Which occupied and virtual blocks of T1 and T2 matter: 8 electrons in 8 orbitals of triplet meta-benzyne

Triplet meta-benzyne (C₆H₄, SMILES [c]1c[c]ccc1, with its heavy atoms numbered from the left). Bond lengths in Å: C1–C2, C2–C3, C3–C4, C1–C6 1.37; C5–C6 1.39; C2–H7 1.08. We keep 8 electrons in 8 delocalized ROHF/6-31G orbitals of the triplet, named by their main parts, and freeze the other 32. Filled in the mean field: 1 = σ(C2–H7), 2 = π(C1–C2–C3) + π(C1–C6–C5), 3 = π(C1–C2–C3) − π(C1–C6–C5). Half filled: 4 = sp(C1) + sp(C3), 5 = sp(C1) − sp(C3). Empty: 6 = π*(C2–C1–C6) − π*(C2–C3–C4), 7 = π*(C2–C1–C6) + π*(C2–C3–C4), 8 = σ*(C2–H7).

H = Σ h_pq E_pq + ½ Σ (pq|rs)(E_pq E_rs − δ_qr E_ps), where E_pq = a_p†a_q + b_p†b_q, and a and b annihilate up and down electrons. Our bounds are for this finite model, defined by these rounded integrals, with h_pq = h_qp, (pq|rs) = (qp|rs) = (rs|pq) and all others zero. Repulsion integrals under 12 were replaced by their mean field. All energies are in millihartree.
h11 = −3033, h22 = −2576, h33 = −2273, h44 = −2364, h55 = −2279, h66 = −1977, h77 = −2261, h88 = −2114, h14 = 22, h18 = −288, h23 = −240, h26 = 155, h27 = −55, h36 = −84, h37 = −196, h45 = −116, h48 = −43, h67 = −102
(11|11) = 677, (11|22) = 296, (11|33) = 270, (11|44) = 277, (11|55) = 262, (11|66) = 229, (11|77) = 381, (11|88) = 641, (22|22) = 384, (22|33) = 299, (22|44) = 304, (22|55) = 305, (22|66) = 316, (22|77) = 355, (22|88) = 294, (33|33) = 322, (33|44) = 267, (33|55) = 269, (33|66) = 298, (33|77) = 314, (33|88) = 267, (44|44) = 400, (44|55) = 397, (44|66) = 312, (44|77) = 344, (44|88) = 273, (55|55) = 400, (55|66) = 315, (55|77) = 344, (55|88) = 259, (66|66) = 351, (66|77) = 326, (66|88) = 227, (77|77) = 428, (77|88) = 379, (88|88) = 654
(14|14) = 12, (17|17) = 22, (18|18) = 157, (23|23) = 71, (26|26) = 57, (27|27) = 62, (36|36) = 56, (37|37) = 55, (45|45) = 206, (46|46) = 16, (47|47) = 18, (56|56) = 13, (57|57) = 14, (67|67) = 87, (78|78) = 18
(11|14) = −55, (11|18) = 12, (11|23) = 92, (11|26) = −25, (11|27) = 70, (11|36) = 25, (11|37) = 87, (11|48) = 25, (22|18) = 55, (22|26) = −39, (22|27) = −15, (22|36) = −27, (22|37) = 30, (22|45) = 78, (22|67) = 66, (33|18) = 49, (33|26) = 22, (33|27) = 22, (33|45) = −20, (44|14) = 16, (44|18) = 32, (44|23) = 30, (44|26) = −33, (44|27) = −33, (44|36) = 34, (44|48) = −16, (55|14) = 18, (55|18) = 36, (55|23) = 26, (55|26) = −32, (55|27) = −35, (55|36) = 32, (55|48) = −17, (66|14) = 14, (66|18) = 34, (66|27) = −26, (66|37) = −24, (77|18) = 85, (77|23) = 66, (77|26) = −33, (77|27) = 16, (77|36) = 34, (77|37) = 40, (88|14) = −51, (88|23) = 90, (88|26) = −24, (88|27) = 70, (88|36) = 24, (88|37) = 86, (88|48) = 30
(12|17) = 14, (13|17) = 14, (14|18) = 14, (15|45) = 21, (15|67) = 12, (17|78) = 18, (18|23) = 25, (18|27) = 26, (18|37) = 29, (18|48) = −22, (23|26) = −22, (23|27) = 24, (23|36) = 46, (23|37) = 32, (23|45) = −30, (23|67) = −30, (26|27) = 30, (26|37) = −23, (26|45) = −56, (26|67) = −36, (27|37) = 30, (27|45) = −35, (27|67) = −25, (36|45) = −57, (36|67) = −51, (37|45) = 36, (37|67) = 25, (45|58) = −23, (45|67) = 106, (46|57) = 14, (47|56) = 14

We want the energy E of the lowest triplet to within 1, using only some blocks of the three-index conditions. A block takes each factor from one class of the mean field's orbitals: occupied (o), {1,2,3}; singly occupied (s), {4,5}; virtual (v), {6,7,8}. The variational 2-RDM (two-electron reduced density matrix) lower bound, or bootstrap, is a semidefinite program. Its unknowns are the one- and two-body moments (expectation values), and it minimizes ⟨H⟩ under conditions that the true state meets. The moments that it finds, the minimizer, need not be those of any state. They can be taken real, and averaged over spin rotations and the changes of orbitals' signs that leave H unchanged. For an open shell, averaging over rotations makes the program smaller but the bound weaker. We start with the sum rules ⟨N⟩ = 8, ⟨E_pq N⟩ = 8⟨E_pq⟩ and ⟨S²⟩ = 2, and with ⟨O†O⟩ ≥ 0 for every O that removes two electrons (the P condition), adds two (Q) or moves one (G). At each step we try further conditions, shortlist them, and from that list keep the cheapest that meets the target, or else the cheapest that gains at least nine tenths as much as the best. A new block can be a matrix of its own, or share one with other blocks, which adds the entries between them. If it joins the last matrix that we kept, we count only the rise in cost.

For orbital 1, say, α1 = a1†a1, β1 = b1†b1, α1′ = 1 − α1, n1 = E11, m1 = 2 − n1, q1 = n1 − 1, S1 is its spin, and z1, s1 and d1 project on zero, single and double occupation. A configuration lists the number of electrons in each orbital. The upper bound comes from a trial state, here the lowest triplet eigenvector, at −12196.60. Its main configurations, with their weights rounded down, are 22211000 96.8%, 02211002 0.71%, 22011200 0.47%, 20211200 0.33%, 20211020 0.30%, 21111110 0.28%. Numbers are computed in floating point unless they are called proved. Proved bounds are rounded outwards. Unproved energies and gains can be off by 1 in their last digit, as we round them so that they add up. Working uses the printed numbers, an expectation value given without working uses the unrounded moments, and a 0 may be a small number rounded.

Step 1. P, Q and G give −12204.21, which leaves a gap of 7.61. We show a few of the moments, rounded, in units of 10⁻⁴. We mostly pick ones that differ a lot from the trial state's, or that a test below depends on.
moment | meaning | trial state | minimizer
d7 | orbital 7 doubly occupied | 78 | 148
s4 | orbital 4 singly occupied | 9996 | 9394
s5 | orbital 5 singly occupied | 10000 | 9480
q4q5 | excess electrons in orbital 4 times excess electrons in orbital 5 | 0 | −534
S4·S7 | spin correlation of orbital 4 and orbital 7 | 1 | 76
E54² | a pair from orbital 4 to orbital 5 | 0 | −380
E84m4 | an electron from orbital 4 to σ*(C2–H7), times holes in orbital 4 | 2 | −204
Against the trial state, the minimizer changes the terms of H that move no electrons by +23.5. Among the others, it saves most on moving a pair from orbital 4 to orbital 5 (−7.8), then two electrons from orbitals 3 and 4 to orbitals 5 and 6 (−2.9).

To find the numbered tests, we scan thousands of simple three-index inequalities at the minimizer, and pick a few that it breaks, favouring short ones with a large estimated gain.

Erdahl's T2 condition is ⟨O†O + OO†⟩ ≥ 0 for any sum O of products of a creator followed by two annihilators. The three-body terms cancel.
(1) This tests the spins and occupations of orbitals 4 and 7 with the T2 operators u = b7†b4a7, v = α7a4 and w = β7a4, writing (u,v) for ⟨u†v + vu†⟩.
(u,u) = ⟨β4α7β7′ + β4′α7′β7⟩ = ⟨β7 + β4α7 − β4β7 − α7β7⟩ = 170 + 53 − 104 − 148 = −29, which is already impossible
(v,v) = ⟨α4α7 + α4′α7⟩ = ⟨α7⟩ = 170
(w,w) = ⟨α4β7 + α4′β7⟩ = ⟨β7⟩ = 170
(u,v) = ⟨−a4†b7†b4a7⟩ = 51
(u,w) = ⟨a4†b7†b4a7⟩ = −51
(v,w) = ⟨α7β7⟩ = 148
For O = 2u − v + w, (O,O) = 4(−29) + 170 + 170 − 4(51) + 4(−51) − 2(148) = −480, which is impossible. The trial state gives 219.

T1 is like T2, but for products of three annihilators.
(2) This tests the amplitude for moving an electron from orbital 4 to σ*(C2–H7) with the T1 operators u = a1b4a8, v = a4a5b5 and w = a1a4b4.
(u,u) = ⟨α1β4α8 + α1′β4′α8′⟩ = ⟨α1′ − α1′β4 − α1′α8 + β4α8⟩ = 104 − 51 − 99 + 56 = 10
(v,v) = ⟨α4α5β5 + α4′α5′β5′⟩ = ⟨1 − α4 − α5 − β5 + α4α5 + α4β5 + α5β5⟩ = 10000 − 5216 − 4816 − 4816 + 3162 + 1603 + 76 = −7, which is already impossible
(w,w) = ⟨α1α4β4 + α1′α4′β4′⟩ = ⟨α1′ − α1′α4 − α1′β4 + α4β4⟩ = 104 − 54 − 51 + 519 = 518
(u,v) = 0
(u,w) = ⟨a8†a4α1′ − a8†a4β4⟩ = 7 − 130 = −123
(v,w) = ⟨−a5†b5†b4a1⟩ = 95
For O = 3u − 3v + w, (O,O) = 9(10) + 9(−7) + 518 − 18(0) + 6(−123) − 6(95) = −763, which is impossible. The trial state gives 7.8.

A condition's cost is its number of Lagrange multipliers: one for an equation or inequality, and r(r + 1)/2 for each spin block with r rows, which makes 6304 for P, Q and G. Its least eigenvalue is that of its matrix at the current minimizer, in the moments' units, with a row for each distinct product of operators. Its gain is the rise in the bound when we add it and solve again.
condition | cost | least eigenvalue | gain
T1 on ooo | 37 | 9614 | 0.00
T1 on oos | 192 | 4598 | 0.00
T1 on oov | 423 | −43 | 0.59
T1 on oss | 84 | −20 | 0.03
T1 on osv | 837 | −108 | 1.79
T1 on ovv | 423 | −13 | 0.04
T1 on sss | 3 | −7.6 | 0.00
T1 on ssv | 84 | −40 | 0.16
T1 on svv | 192 | 4558 | 0.00
T1 on vvv | 37 | 9662 | 0.00
T2 on o†oo | 423 | −15 | 0.02
T2 on o†os | 837 | −93 | 0.51
T2 on o†ov | 1863 | −20 | 0.18
T2 on o†ss | 84 | −19 | 0.02
T2 on o†sv | 837 | 4537 | 0.00
T2 on o†vv | 423 | 9642 | 0.00
T2 on s†oo | 192 | 4531 | 0.00
T2 on s†os | 378 | 14 | 0.00
T2 on s†ov | 837 | −104 | 1.39
T2 on s†ss | 39 | 90 | 0.00
T2 on s†sv | 378 | 9.9 | 0.00
T2 on s†vv | 192 | 4594 | 0.00
T2 on v†oo | 423 | 9626 | 0.00
T2 on v†os | 837 | 4591 | 0.00
T2 on v†ov | 1863 | −33 | 0.57
T2 on v†ss | 84 | −7.6 | 0.00
T2 on v†sv | 837 | −116 | 1.01
T2 on v†vv | 423 | −7.8 | 0.01
We keep T1 on osv, and the gap falls to 5.82.

Step 2.
moment | meaning | trial state | minimizer
d7 | orbital 7 doubly occupied | 78 | 128
q4 | excess electrons in orbital 4 | −1 | 181
s4 | orbital 4 singly occupied | 9996 | 9788
m3n6 | holes in orbital 3 times electrons in orbital 6 | 237 | 473
E54² | a pair from orbital 4 to orbital 5 | 0 | −82

(3) This tests the amplitude for moving two electrons from orbitals 2 and 3 to orbital 7 with the T1 operators u = a2b3a6, v = a2b3a7 and w = a6a7b7.
(u,u) = ⟨α2β3α6 + α2′β3′α6′⟩ = ⟨α6 + α2′β3′ − α2′α6 − β3′α6⟩ = 175 + 57 − 116 − 124 = −8, which is already impossible
(v,v) = ⟨α2β3α7 + α2′β3′α7′⟩ = ⟨α7 + α2′β3′ − α2′α7 − β3′α7⟩ = 144 + 57 − 96 − 78 = 27
(w,w) = ⟨α6α7β7 + α6′α7′β7′⟩ = ⟨1 − α6 − α7 − β7 + α6α7 + α6β7 + α7β7⟩ = 10000 − 175 − 144 − 144 + 57 + 68 + 128 = 9790
(u,v) = ⟨a7†a6 − a7†a6α2′ − a7†a6β3′⟩ = 23 − 35 − (−7) = −5
(u,w) = ⟨a7†b7†b3a2⟩ = −423
(v,w) = ⟨−a6†b7†b3a2⟩ = −362
For O = 15u + 7v + w, (O,O) = 225(−8) + 49(27) + 9790 + 210(−5) + 30(−423) + 14(−362) = −9495, which is impossible. The trial state gives 2938.

(4) This tests the amplitude for moving two electrons from orbital 2 to orbitals 6 and 7 with the T2 operators u = b7†a2a7, v = b7†a3a6 and w = b2†a6a7.
(u,u) = ⟨α2α7β7′ + α2′α7′β7⟩ = ⟨α7 − α2′α7 + α2′β7 − α7β7⟩ = 144 − 96 + 97 − 128 = 17
(v,v) = ⟨α3α6β7′ + α3′α6′β7⟩ = ⟨α6 − α3′α6 + α3′β7 − α6β7⟩ = 175 − 112 + 78 − 68 = 73
(w,w) = ⟨β2′α6α7 + β2α6′α7′⟩ = ⟨1 − β2′ − α6 − α7 + β2′α6 + β2′α7 + α6α7⟩ = 10000 − 159 − 175 − 144 + 89 + 97 + 57 = 9765
(u,v) = ⟨a2†a7†a6a3⟩ = 21
(u,w) = ⟨−a6†b7†b2a2⟩ = 465
(v,w) = ⟨a7†b7†b2a3⟩ = −423
For O = 14u − 7v − w, (O,O) = 196(17) + 49(73) + 9765 − 196(21) − 28(465) + 14(−423) = −6384, which is impossible. The trial state gives 1964.

From here on we list a block on its own only if its least eigenvalue is negative, and among the six lowest for single blocks. We try only a few shared matrices: up to five that add a block to the last matrix that we kept and, from step 3, up to two that pair new blocks of the other type, T1 or T2. Where there are more to choose from, we compare their least eigenvalues, and favour low ones. We solve with 32 conditions, and list 11.
condition | cost | least eigenvalue | gain
T1 on oov | 423 | −41 | 0.64
T1 on oss | 84 | −26 | 0.02
T1 on ssv | 84 | −56 | 0.26
T2 on s†ov | 837 | −25 | 0.06
T2 on v†ov | 1863 | −35 | 0.60
T2 on v†sv | 837 | −38 | 0.10
T1 on osv and oov in one matrix | 1557 | −47 | 1.23
T1 on osv and oss in one matrix | 570 | −31 | 0.26
T1 on osv and ovv in one matrix | 1557 | −35 | 0.19
T1 on osv and sss in one matrix | 75 | −17 | 0.03
T1 on osv and ssv in one matrix | 570 | −75 | 0.91
The last addition has raised the gain of T1 on ssv from 0.16 to 0.26. We keep T1 on osv and oov in one matrix, and the gap falls to 4.59.

Step 3.
moment | meaning | trial state | minimizer
q4 | excess electrons in orbital 4 | −1 | 103
s4 | orbital 4 singly occupied | 9996 | 9888
z2 | orbital 2 empty | 94 | 130
E63² | a pair from orbital 3 to orbital 6 | −1385 | −1681
E51E54 | electrons from σ(C2–H7) to orbital 5 and from orbital 4 to orbital 5 | 0 | −79

(5) This tests the amplitude for moving two electrons from σ(C2–H7) and orbital 4 to orbital 5 with the T1 operators u = a1b4a8, v = a4a5b5 and w = a5b5a8.
(u,u) = ⟨α1β4α8 + α1′β4′α8′⟩ = ⟨α1′ − α1′β4 − α1′α8 + β4α8⟩ = 99 − 48 − 95 + 45 = 1
(v,v) = ⟨α4α5β5 + α4′α5′β5′⟩ = ⟨1 − α4 − α5 − β5 + α4α5 + α4β5 + α5β5⟩ = 10000 − 5051 − 4967 − 4967 + 3305 + 1667 + 17 = 4
(w,w) = ⟨α5β5α8 + α5′β5′α8′⟩ = ⟨1 − α5 − β5 − α8 + α5β5 + α5α8 + β5α8⟩ = 10000 − 4967 − 4967 − 96 + 17 + 49 + 50 = 86
(u,v) = 0
(u,w) = ⟨a5†b5†b4a1⟩ = −39
(v,w) = ⟨−a8†a4 + a8†a4α5 + a8†a4β5⟩ = −28 + (−5) + 15 = −18
For O = 3u + v + w, (O,O) = 9(1) + 4 + 86 + 6(0) + 6(−39) + 2(−18) = −171, which is impossible. The trial state gives 6.5.

(6) This tests the amplitude for moving two electrons from orbitals 2 and 3 to orbital 7 with the T2 operators u = b2†a2a6, v = b2†a2a7 and w = b7†a2a3.
(u,u) = ⟨α2β2′α6 + α2′β2α6′⟩ = ⟨α2′ − α2′β2′ − α2′α6 + β2′α6⟩ = 149 − 130 − 107 + 89 = 1
(v,v) = ⟨α2β2′α7 + α2′β2α7′⟩ = ⟨α2′ − α2′β2′ − α2′α7 + β2′α7⟩ = 149 − 130 − 97 + 96 = 18
(w,w) = ⟨α2α3β7′ + α2′α3′β7⟩ = ⟨1 − α2′ − α3′ − β7 + α2′α3′ + α2′β7 + α3′β7⟩ = 10000 − 149 − 175 − 141 + 54 + 96 + 72 = 9757
(u,v) = ⟨−a7†a6α2′ + a7†a6β2′⟩ = −29 + 38 = 9
(u,w) = ⟨−a6†b7†b2a3⟩ = −90
(v,w) = ⟨−a7†b7†b2a3⟩ = 422
For O = 20u − 20v + w, (O,O) = 400(1) + 400(18) + 9757 − 800(9) + 40(−90) − 40(422) = −10323, which is impossible. The trial state gives 4602.

We solve with 33 conditions, and list 13.
condition | cost | least eigenvalue | gain
T1 on oss | 84 | −35 | 0.02
T1 on ovv | 423 | −17 | 0.21
T1 on ssv | 84 | −18 | 0.03
T2 on s†ov | 837 | −15 | 0.03
T2 on v†ss | 84 | −25 | 0.03
T2 on v†sv | 837 | −17 | 0.03
T1 on osv, oov and oss in one matrix | 921 | −39 | 0.29
T1 on osv, oov and ovv in one matrix | 2367 | −43 | 1.06
T1 on osv, oov and sss in one matrix | 129 | −13 | 0.01
T1 on osv, oov and ssv in one matrix | 921 | −35 | 0.30
T1 on osv, oov and vvv in one matrix | 568 | −35 | 0.59
T2 on o†os and v†ss in one matrix | 1407 | −36 | 0.06
T2 on o†ss and v†ss in one matrix | 321 | −30 | 0.10
We keep T1 on osv, oov and ovv in one matrix, and the gap falls to 3.53.

Step 4.
moment | meaning | trial state | minimizer
q4 | excess electrons in orbital 4 | −1 | 102
s4 | orbital 4 singly occupied | 9996 | 9889
E63² | a pair from orbital 3 to orbital 6 | −1385 | −1674
E84m4 | an electron from orbital 4 to σ*(C2–H7), times holes in orbital 4 | 2 | −55
E51E54 | electrons from σ(C2–H7) to orbital 5 and from orbital 4 to orbital 5 | 0 | −66
Against the trial state, the minimizer changes the terms of H that move no electrons by +8.7. Among the others, it saves most on moving a pair from orbital 3 to orbital 6 (−1.6), then two electrons from orbitals 2 and 3 to orbital 7 (−1.1), then two electrons from orbitals 4 and 6 to orbitals 5 and 7 (−1.0).

(7) This tests the amplitude for moving an electron from orbital 4 to σ*(C2–H7) with the T1 operators u = a1b4a8, v = a1a4b4 and w = a5b5a8.
(u,u) = ⟨α1β4α8 + α1′β4′α8′⟩ = ⟨α1′ − α1′β4 − α1′α8 + β4α8⟩ = 97 − 45 − 92 + 44 = 4
(v,v) = ⟨α1α4β4 + α1′α4′β4′⟩ = ⟨α1′ − α1′α4 − α1′β4 + α4β4⟩ = 97 − 45 − 45 + 107 = 114
(w,w) = ⟨α5β5α8 + α5′β5′α8′⟩ = ⟨1 − α5 − β5 − α8 + α5β5 + α5α8 + β5α8⟩ = 10000 − 4973 − 4973 − 93 + 5 + 50 + 52 = 68
(u,v) = ⟨a8†a4α1′ − a8†a4β4⟩ = 6 − 46 = −40
(u,w) = ⟨a5†b5†b4a1⟩ = −33
(v,w) = 0
For O = 4u + v + w, (O,O) = 16(4) + 114 + 68 + 8(−40) + 8(−33) + 2(0) = −338, which is impossible. The trial state gives 12.5.

We solve with 32 conditions, and list 13.
condition | cost | least eigenvalue | gain
T1 on oss | 84 | −39 | 0.02
T1 on ssv | 84 | −18 | 0.03
T2 on o†ss | 84 | −12 | 0.00
T2 on s†ov | 837 | −14 | 0.03
T2 on v†ss | 84 | −26 | 0.01
T2 on v†sv | 837 | −15 | 0.02
T1 on osv, oov, ovv and ooo in one matrix | 793 | −25 | 0.35
T1 on osv, oov, ovv and oos in one matrix | 2028 | −13 | 0.06
T1 on osv, oov, ovv and oss in one matrix | 1272 | −39 | 0.24
T1 on osv, oov, ovv and ssv in one matrix | 1272 | −31 | 0.29
T1 on osv, oov, ovv and vvv in one matrix | 793 | −29 | 0.58
T2 on o†sv and v†ss in one matrix | 1407 | −36 | 0.01
T2 on s†os and v†ss in one matrix | 786 | −28 | 0.01
We keep T1 on osv, oov, ovv and vvv in one matrix, and the gap falls to 2.95.

Step 5.
moment | meaning | trial state | minimizer
q4 | excess electrons in orbital 4 | −1 | 86
q5 | excess electrons in orbital 5 | 0 | −60
s4 | orbital 4 singly occupied | 9996 | 9909
m1q5 | holes in σ(C2–H7) times excess electrons in orbital 5 | 0 | 52
E63² | a pair from orbital 3 to orbital 6 | −1385 | −1609

(8) This tests the amplitude for moving an electron from σ(C2–H7) to orbital 4 with the T1 operators u = a1a5b5 and v = a4a5b5.
(u,u) = ⟨α1α5β5 + α1′α5′β5′⟩ = ⟨α1′ − α1′α5 − α1′β5 + α5β5⟩ = 96 − 60 − 62 + 4 = −22, which is already impossible
(v,v) = ⟨α4α5β5 + α4′α5′β5′⟩ = ⟨1 − α4 − α5 − β5 + α4α5 + α4β5 + α5β5⟩ = 10000 − 5043 − 4970 − 4970 + 3312 + 1673 + 4 = 6
(u,v) = ⟨−a4†a1 + a4†a1α5 + a4†a1β5⟩ = −(−63) + (−30) + (−49) = −16
For O = 2u + v, (O,O) = 4(−22) + 6 + 4(−16) = −146, which is impossible. The trial state gives 0.2.

We solve with 31 conditions, and list 13.
condition | cost | least eigenvalue | gain
T1 on oss | 84 | −34 | 0.02
T1 on ssv | 84 | −22 | 0.02
T2 on o†ss | 84 | −20 | 0.01
T2 on s†ov | 837 | −14 | 0.03
T2 on v†ss | 84 | −20 | 0.01
T2 on v†sv | 837 | −13 | 0.01
T1 on osv, oov, ovv, vvv and ooo in one matrix | 858 | −13 | 0.21
T1 on osv, oov, ovv, vvv and oos in one matrix | 2178 | −7.4 | 0.04
T1 on osv, oov, ovv, vvv and oss in one matrix | 1371 | −35 | 0.19
T1 on osv, oov, ovv, vvv and sss in one matrix | 199 | −5.4 | 0.01
T1 on osv, oov, ovv, vvv and ssv in one matrix | 1371 | −34 | 0.26
T2 on o†os and o†ss in one matrix | 1407 | −27 | 0.05
T2 on o†ss and v†sv in one matrix | 1407 | −26 | 0.03
We keep T1 on osv, oov, ovv, vvv and ssv in one matrix, and the gap falls to 2.69.

Step 6.
moment | meaning | trial state | minimizer
q4 | excess electrons in orbital 4 | −1 | 87
s4 | orbital 4 singly occupied | 9996 | 9902
m1n8 | holes in σ(C2–H7) times electrons in σ*(C2–H7) | 317 | 340
E84 | an electron from orbital 4 to σ*(C2–H7) | 13 | 72
E63² | a pair from orbital 3 to orbital 6 | −1385 | −1575

(9) This tests the amplitude for moving an electron from orbital 4 to σ*(C2–H7) with the T1 operators u = a1b4a8, v = a1a4b4 and w = a4a5b5.
(u,u) = ⟨α1β4α8 + α1′β4′α8′⟩ = ⟨α1′ − α1′β4 − α1′α8 + β4α8⟩ = 94 − 48 − 90 + 46 = 2
(v,v) = ⟨α1α4β4 + α1′α4′β4′⟩ = ⟨α1′ − α1′α4 − α1′β4 + α4β4⟩ = 94 − 48 − 48 + 92 = 90
(w,w) = ⟨α4α5β5 + α4′α5′β5′⟩ = ⟨1 − α4 − α5 − β5 + α4α5 + α4β5 + α5β5⟩ = 10000 − 5043 − 4970 − 4970 + 3311 + 1672 + 4 = 4
(u,v) = ⟨a8†a4α1′ − a8†a4β4⟩ = 6 − 39 = −33
(u,w) = 0
(v,w) = ⟨−a5†b5†b4a1⟩ = 7
For O = 4u + v − w, (O,O) = 16(2) + 90 + 4 + 8(−33) − 8(0) − 2(7) = −152, which is impossible. The trial state gives 12.5.

We solve with 30 conditions, and list 13.
condition | cost | least eigenvalue | gain
T1 on oss | 84 | −9.1 | 0.00
T2 on o†os | 837 | −4.3 | 0.00
T2 on o†ov | 1863 | −5.3 | 0.04
T2 on s†ov | 837 | −12 | 0.03
T2 on v†ov | 1863 | −2.8 | 0.01
T2 on v†sv | 837 | −12 | 0.01
T1 on osv, oov, ovv, vvv, ssv and ooo in one matrix | 957 | −13 | 0.23
T1 on osv, oov, ovv, vvv, ssv and oos in one matrix | 2412 | −7.9 | 0.05
T1 on osv, oov, ovv, vvv, ssv and oss in one matrix | 1524 | −17 | 0.30
T1 on osv, oov, ovv, vvv, ssv and sss in one matrix | 223 | −5.7 | 0.01
T1 on osv, oov, ovv, vvv, ssv and svv in one matrix | 2412 | −3.2 | 0.12
T2 on o†os and v†sv in one matrix | 3294 | −22 | 0.21
T2 on s†os and s†ov in one matrix | 2295 | −18 | 0.10
We keep T1 on osv, oov, ovv, vvv, ssv and oss in one matrix, and the gap falls to 2.39.

Step 7.
moment | meaning | trial state | minimizer
q4 | excess electrons in orbital 4 | −1 | 61
s4 | orbital 4 singly occupied | 9996 | 9928
q4q5 | excess electrons in orbital 4 times excess electrons in orbital 5 | 0 | −40
E63² | a pair from orbital 3 to orbital 6 | −1385 | −1555
E84q5 | an electron from orbital 4 to σ*(C2–H7), times excess electrons in orbital 5 | 0 | −43
Against the trial state, the minimizer changes the terms of H that move no electrons by +6.04. Among the others, it saves most on moving a pair from orbital 3 to orbital 6 (−0.95), then two electrons from orbitals 4 and 6 to orbitals 5 and 7 (−0.75), then a pair from orbital 3 to orbital 7 (−0.72).

(10) This tests the amplitude for moving an electron from orbital 4 to σ*(C2–H7) with the T1 operators u = a4a5b5 and v = a5b5a8.
(u,u) = ⟨α4α5β5 + α4′α5′β5′⟩ = ⟨1 − α4 − α5 − β5 + α4α5 + α4β5 + α5β5⟩ = 10000 − 5031 − 4982 − 4982 + 3319 + 1675 + 3 = 2
(v,v) = ⟨α5β5α8 + α5′β5′α8′⟩ = ⟨1 − α5 − β5 − α8 + α5β5 + α5α8 + β5α8⟩ = 10000 − 4982 − 4982 − 90 + 3 + 41 + 46 = 36
(u,v) = ⟨−a8†a4 + a8†a4α5 + a8†a4β5⟩ = −29 + (−5) + 12 = −22
For O = 3u + v, (O,O) = 9(2) + 36 + 6(−22) = −78, which is impossible. The trial state gives 0.3.

We solve with 28 conditions, and list 12.
condition | cost | least eigenvalue | gain
T2 on o†os | 837 | −1.3 | 0.00
T2 on o†ov | 1863 | −5.9 | 0.06
T2 on s†ov | 837 | −7.2 | 0.01
T2 on v†ov | 1863 | −3.2 | 0.02
T2 on v†ss | 84 | −6.7 | 0.01
T2 on v†sv | 837 | −5.2 | 0.00
T1 on osv, oov, ovv, vvv, ssv, oss and ooo in one matrix | 1056 | −12 | 0.27
T1 on osv, oov, ovv, vvv, ssv, oss and oos in one matrix | 2646 | −12 | 0.04
T1 on osv, oov, ovv, vvv, ssv, oss and sss in one matrix | 247 | −12 | 0.02
T1 on osv, oov, ovv, vvv, ssv, oss and svv in one matrix | 2646 | −3.0 | 0.16
T2 on o†os and v†sv in one matrix | 3294 | −17 | 0.19
T2 on s†oo and s†ov in one matrix | 1785 | −14 | 0.01
We keep T1 on osv, oov, ovv, vvv, ssv, oss and ooo in one matrix, and the gap falls to 2.12.

We stop here, at our limit of seven steps.

T2′ extends T2 by letting each of its two squares add its own single annihilators, on any of the same orbitals, to O.
These seven additions cost 9505, and fall short of the target. For comparison, P, Q and G would leave 1.92 with all of T1 at a cost of 15792, or 0.14 with all of T2′ at a cost of 164856.

For the member of the multiplet with Sz = S, which S₊ annihilates, instead of the average over rotations, P, Q and G alone would cost 18200 and leave an energy gap of 3.53.

For the conditions that we kept, the Lagrange multipliers write H as a constant plus terms with nonnegative expectation values (a sum-of-squares certificate, too long to print). Rounding them and the trial state, checking in exact arithmetic and rounding the result outwards proves −12198.73 ≤ E ≤ −12196.59.
Evaluating the certificate in the trial state shows where the remaining gap is, rounded so as to add up: 0.15 in P, 0.07 in Q, 0.97 in G and 0.93 in T1 on osv, oov, ovv, vvv, ssv, oss and ooo in one matrix.